Onsager's bound for 28 ions in an anisotropic harmonic trap

28 classical point ions move in three dimensions: 25 of kind A (charge q = 1) and 3 of kind B (charge q = 6). A pair at distance r has the energy qq′/r, and the trap gives each particle q(x² + 16y² + 16z²)/2. Enclose the lowest energy E₀.

Bounds are rounded outwards (lower ones down, upper ones up), and the balanced spring constants down. Gaps come from the printed bounds.

Onsager's idea is to smear each charge over a ball of radius a. By Newton's theorem that can only lower the repulsions, and it adds the self-energy 3q²/(5a). The result is a charged fluid, whose energy is convex in its density, so it can't lie below the fluid's equilibrium.

The fluid. A uniform ellipsoid with charge Q = 43 cancels the trap if its semi-axes have the product 3Q/33 = 43/11 and its depolarizing factors are 1/33, 16/33 and 16/33. The semi-axes X, Y, Z = 6.12234, 0.79906, 0.79906 balance spring constants of 0.99999, 15.99998, 15.99998, just below the true ones, which keeps the bound valid. Its energy is 0.9Q² R_F(X², Y², Z²) = 1664.1 × 0.448952 ≈ 747.101, with Carlson's elliptic integral.

Smearing also raises a particle's trap energy by (33/10)qa². The two costs are least at a³ = (1/11)q, when the ball has the fluid's density, and then total 0.9q²/a. The table uses the unrounded a.
kind | a | cost each | cost in all
A | 0.4496 | 2.00158 | 50.040
B | 0.8171 | 39.65447 | 118.963
Subtracting 169.003 gives E₀ ≥ 578.09.

The best of 300 numerical descents gives 578.09 ≤ E₀ ≤ 580.78. Smearing adds 3.414 to each of its second moments Σqx², which the table compares with the fluid's.
axis | fluid's edge | farthest particle | fluid's moment | crystal's | smeared crystal's
x | 6.12 | 5.41 | 322.4 | 318.9 | 322.3
y | 0.80 | 0.50 | 5.491 | 2.130 | 5.544
z | 0.80 | 0.51 | 5.491 | 2.139 | 5.553

Overlapping balls account for 10.9% of the gap (uncertified, from unrounded values): 43 AA pairs within 0.90, the closest at 0.64 (6.7%) and 18 AB pairs within 1.27, the closest at 1.04 (4.2%). The rest is the smeared crystal's energy above the fluid's. Relative to the correlation energy, 166.3, by which the crystal undercuts the 747.101 of the fluid, the gap is 1.6%. Other shapes, each at its best size, do no better:
smearing | lower bound | gap
hollow spheres | 569.6 | 6.7%
Gaussian clouds | 572.36 | 5.1%
balls of one radius, 0.655 | 564.3 | 9.9%

By the virial theorem the trap holds a third of E₀, so in any ground state its energy is between 192.69 and 193.60.